Order of two Bloch levels at Γ in a simple cubic lattice with space group Pm3̄n

A particle in the infinite continuum has H = −∇² + V, with

V = −0.2 C₁ − 0.1 C₂ + 0.05 C₃
C₁ = cos(x + y) + cos(x − y) + cyclic
C₂ = cos 2x cos y − cos 2x cos z + cyclic
C₃ = cos 3x cos y + cos 3x cos z + cyclic

Lengths are in units of a/2π and energies of (2πħ/a)²/2m, for a cube of side a. Reciprocal vectors G = (h, j, l) have integer entries, and |G|² = h² + j² + l².

At Bloch vector k = (0, 0, 0), sector A is even under (x, y, z) → (−x, y, z), and odd under (z + π, y + π, x + π) and (x + π, −z + π, −y + π). Sector B is even under (x, −y, z), and odd under (−x, y, z) and (x + π, −z + π, −y + π). Bound their lowest levels, E_A and E_B, and Δ = E_B − E_A. “+ cyclic” adds the two images, under x → y → z → x, of all the terms before it in its sum.

Bounds are rounded outwards (lower ones down, upper ones up). Percentages, and bounds on Δ for this V, come from the printed numbers.

Term by term V ≥ −(0.2×6 + 0.1×6 + 0.05×6) = −2.1, and subdividing the cell proves V ≥ v = −0.919.

Sector A has symmetrized waves of kinetic energy 1, 3, 5, …, of which eleven are needed.

function | kinetic energy t | mean square
f₁ = cos x + cos y + cos z | 1 | 3/2
f₂ = cos x cos y cos z | 3 | 1/8
f₃ = cos 2x cos y + cos 2x cos z + cyclic | 5 | 3/2
f₄ = cos 3x + cos 3y + cos 3z | 9 | 3/2
f₅ = cos 2x cos 2y cos z + cyclic | 9 | 3/8
f₆ = cos 3x cos y − cos 3x cos z + cyclic | 10 | 3/2
f₇ = cos 3x cos y cos z + cyclic | 11 | 3/8
f₈ = cos 3x cos 2y + cos 3x cos 2z + cyclic | 13 | 3/2
f₉ = cos 3x cos 2y cos z − cos 3x cos y cos 2z + cyclic | 14 | 3/4
f₁₀ = cos 4x cos y + cos 4x cos z + cyclic | 17 | 3/2
f₁₁ = cos 4x cos 2y cos z + cos 4x cos y cos 2z + cyclic | 21 | 3/4

C₁f₁ = 2 f₁ + 6 f₂ + f₃
C₂f₁ = (1/2) f₆
C₃f₁ = (1/2) f₃ + f₄ + 2 f₇ + (1/2) f₈ + (1/2) f₁₀
Vf₁ = −0.4 f₁ − 1.2 f₂ − 0.175 f₃ + 0.05 f₄ − 0.05 f₆ + 0.1 f₇ + 0.025 f₈ + 0.025 f₁₀
C₁f₂ = (1/2) f₁ + (1/2) f₃ + (1/2) f₅
C₂f₂ = −(1/4) f₆ + (1/4) f₉
C₃f₂ = (1/4) f₃ + (1/2) f₅ + (1/4) f₁₀ + (1/4) f₁₁
Vf₂ = −0.1 f₁ − 0.0875 f₃ − 0.075 f₅ + 0.025 f₆ − 0.025 f₉ + 0.0125 f₁₀ + 0.0125 f₁₁

So f₁ has energy θ = 1 − 0.4 = 0.6, and squared couplings (after normalization) w₂ = 1.2²/12 = 0.12, w₃ = 0.175² = 0.030625, w₄ = 0.05² = 0.0025, w₆ = 0.05² = 0.0025, w₇ = 0.1²/4 = 0.0025, w₈ = 0.025² = 0.000625 and w₁₀ = 0.025² = 0.000625. Orthogonal to f₁ and f₂, H ≥ t + v ≥ 5 − 0.919 = 4.081. So E = 0.5368 is a lower bound if the Schur complement of H − E on f₁ and f₂ is nonnegative. Each other function lowers that by at most the product of its couplings over t + v − E, which leaves 3/2 × [[a, b], [b, c]], with
a = 0.0632 − 0.030625/3.5442 − 0.0025/7.5442 − 0.0025/8.5442 − 0.0025/9.5442 − 0.000625/11.5442 − 0.000625/15.5442 ≥ 0.05357
c = 3079/15000 − (49/6400)/3.5442 − (9/6400)/7.5442 − 0.000625/8.5442 − 0.0003125/12.5442 − (1/6400)/15.5442 − (1/12800)/19.5442 ≥ 0.2028
|b| = |−0.1 − 0.0153125/3.5442 + 0.00125/8.5442 − 0.0003125/15.5442| ≤ 0.1042
As a > 0 and ac ≥ b², E_A ≥ 0.5368. From above, f₁ + u f₂ has energy (0.6 − 0.2 u + 0.25 u²)/(1 + (1/12) u²), and u = 0.49 gives E_A ≤ 0.5511.

Sector B starts at t = 1, 2, 3, …, of which 21 are needed.

function | t | mean square
g₁ = sin x | 1 | 1/2
g₂ = sin x cos y − sin x cos z | 2 | 1/2
g₃ = sin x cos y cos z | 3 | 1/8
g₄ = sin 2x cos y + sin 2x cos z | 5 | 1/2
g₅ = sin x cos 2y + sin x cos 2z | 5 | 1/2
g₆ = sin x cos 2y cos z − sin x cos y cos 2z | 6 | 1/4
g₇ = sin 2x cos 2y − sin 2x cos 2z | 8 | 1/2
g₈ = sin 2x cos 2y cos z + sin 2x cos y cos 2z | 9 | 1/4
g₉ = sin x cos 2y cos 2z | 9 | 1/8
g₁₀ = sin 3x cos y − sin 3x cos z | 10 | 1/2
g₁₁ = sin x cos 3y − sin x cos 3z | 10 | 1/2
g₁₂ = sin x cos 3y cos z + sin x cos y cos 3z | 11 | 1/4
g₁₃ = sin 2x cos 3y + sin 2x cos 3z | 13 | 1/2
g₁₄ = sin 3x cos 2y cos z − sin 3x cos y cos 2z | 14 | 1/4
g₁₅ = sin 2x cos 3y cos z − sin 2x cos y cos 3z | 14 | 1/4
g₁₆ = sin x cos 3y cos 2z − sin x cos 2y cos 3z | 14 | 1/4
g₁₇ = sin 4x cos y + sin 4x cos z | 17 | 1/2
g₁₈ = sin x cos 4y + sin x cos 4z | 17 | 1/2
g₁₉ = sin 4x cos 2y cos z + sin 4x cos y cos 2z | 21 | 1/4
g₂₀ = sin 2x cos 4y cos z + sin 2x cos y cos 4z | 21 | 1/4
g₂₁ = sin x cos 4y cos 2z + sin x cos 2y cos 4z | 21 | 1/4

C₁g₁ = 2 g₃ + g₄
C₂g₁ = −(1/2) g₂ + g₆ − (1/2) g₇ + (1/2) g₁₀
C₃g₁ = −(1/2) g₄ + g₁₂ + (1/2) g₁₃ + (1/2) g₁₇
Vg₁ = 0.05 g₂ − 0.4 g₃ − 0.225 g₄ − 0.1 g₆ + 0.05 g₇ − 0.05 g₁₀ + 0.05 g₁₂ + 0.025 g₁₃ + 0.025 g₁₇
C₁g₃ = (1/2) g₁ + (1/2) g₄ + (1/2) g₅ + (1/2) g₈ + (1/2) g₉
C₂g₃ = (1/2) g₂ − (1/2) g₆ − (1/4) g₁₀ + (1/4) g₁₁ + (1/4) g₁₄ − (1/4) g₁₅ + (1/4) g₁₆
C₃g₃ = −(1/4) g₄ + (1/4) g₅ + (1/2) g₉ + (1/4) g₁₇ + (1/4) g₁₈ + (1/4) g₁₉ + (1/4) g₂₀ + (1/4) g₂₁
Vg₃ = −0.1 g₁ − 0.05 g₂ − 0.1125 g₄ − 0.0875 g₅ + 0.05 g₆ − 0.1 g₈ − 0.075 g₉ + 0.025 g₁₀ − 0.025 g₁₁ − 0.025 g₁₄ + 0.025 g₁₅ − 0.025 g₁₆ + 0.0125 g₁₇ + 0.0125 g₁₈ + 0.0125 g₁₉ + 0.0125 g₂₀ + 0.0125 g₂₁

Here θ = 1, and w₂ = 0.05² = 0.0025, w₃ = 0.4²/4 = 0.04, w₄ = 0.225² = 0.050625, w₆ = 0.1²/2 = 0.005, w₇ = 0.05² = 0.0025, w₁₀ = 0.05² = 0.0025, w₁₂ = 0.05²/2 = 0.00125, w₁₃ = 0.025² = 0.000625 and w₁₇ = 0.025² = 0.000625. Keeping g₁ and g₃, with E = 0.9468 below 2 − 0.919:
a = 0.0532 − 0.0025/0.1342 − 0.050625/3.1342 − 0.005/4.1342 − 0.0025/6.1342 − 0.0025/8.1342 − 0.00125/9.1342 − 0.000625/11.1342 − 0.000625/15.1342 ≥ 0.01626
c = 0.5133 − 0.0025/0.1342 − 0.0203125/3.1342 − 0.00125/4.1342 − (41/6400)/7.1342 − 0.00125/8.1342 − 0.0009375/12.1342 − 0.0003125/15.1342 − (3/12800)/19.1342 ≥ 0.48672
|b| = |−0.1 + 0.0025/0.1342 − 0.0253125/3.1342 + 0.0025/4.1342 + 0.00125/8.1342 − 0.0003125/15.1342| ≤ 0.08871
As a > 0 and ac ≥ b², E_B ≥ 0.9468. From above, g₁ + u g₃ has energy (1 − 0.2 u + 0.75 u²)/(1 + 0.25 u²), and u = 0.2 gives E_B ≤ 0.9802.

So far 0.3957 ≤ Δ ≤ 0.4434, which already puts A lower. Now let P project on a sector's n functions of least kinetic energy, listed above or not. Ritz's upper bound ignores the rest. Schur's lower bound keeps the couplings to them, but lowers V to −0.919 among them. Aronszajn's lowers W = V + 0.919 ≥ 0 to WP(PWP)⁻¹PW, and also bounds the second level, which Temple's inequality needs.

sector | n | Ritz (upper) | Schur | Aronszajn | Temple | (upper − best lower)/splitting | time
A | 1 | 0.600 | 0.513 | 0.525 | 0.509 | 18% | 5 ms
A | 3 | 0.53980 | 0.53905 | 0.53905 | 0.53702 | 0.18% | 5 ms
A | 7 | 0.53923 | 0.53910 | 0.53911 | 0.53855 | 0.028% | 5 ms
A | 16 | 0.53911518 | 0.53911497 | 0.53911497 | 0.53911311 | 5.0×10⁻⁵% | 6 ms
B | 1 | 1.000 | 0.930 | 0.934 | −0.080 | 16% | 5 ms
B | 3 | 0.979 | 0.957 | 0.958 | 0.918 | 5.0% | 5 ms
B | 7 | 0.96184 | 0.96121 | 0.96122 | 0.95721 | 0.15% | 5 ms
B | 16 | 0.961331 | 0.961277 | 0.961277 | 0.960671 | 0.013% | 6 ms
B | 37 | 0.96127983 | 0.96127957 | 0.96127957 | 0.96127456 | 6.2×10⁻⁵% | 10 ms

Hence 0.42216439 ≤ Δ ≤ 0.42216486, and A is lower. Among all the levels at this k (uncertified), E_A is band 2 and E_B is shared by bands 3 to 5.

First-order perturbation theory gives Δ = 0.4. Second order gives 0.6 − 0.12/2 − 0.030625/4 − 0.0025/8 − 0.0025/9 − 0.0025/10 − 0.000625/12 − 0.000625/16 ≈ 0.5314 for A, which is provably too low, by about 1.8% of |Δ|. For B it gives 1 − 0.0025/1 − 0.04/2 − 0.050625/4 − 0.005/5 − 0.0025/7 − 0.0025/9 − 0.00125/10 − 0.000625/12 − 0.000625/16 ≈ 0.9630, which is provably too high, by about 0.41% of |Δ|.

By Hellmann–Feynman, ⟨C⟩ is a level's slope in that term's amplitude. Every term has mean 0 in g₁. The means in the converged states are uncertified, and the last column is proved.

term | mean in f₁ | in state A | in state B | Δ without the term
C₁ | 2 | 2.58 | 0.35 | [−0.00350, −0.00349]
C₂ | 0 | 0.003 | 0.05 | [0.424, 0.425]
C₃ | 0 | 0.04 | −0.08 | [0.428, 0.429]

Removing C₁ reverses the order.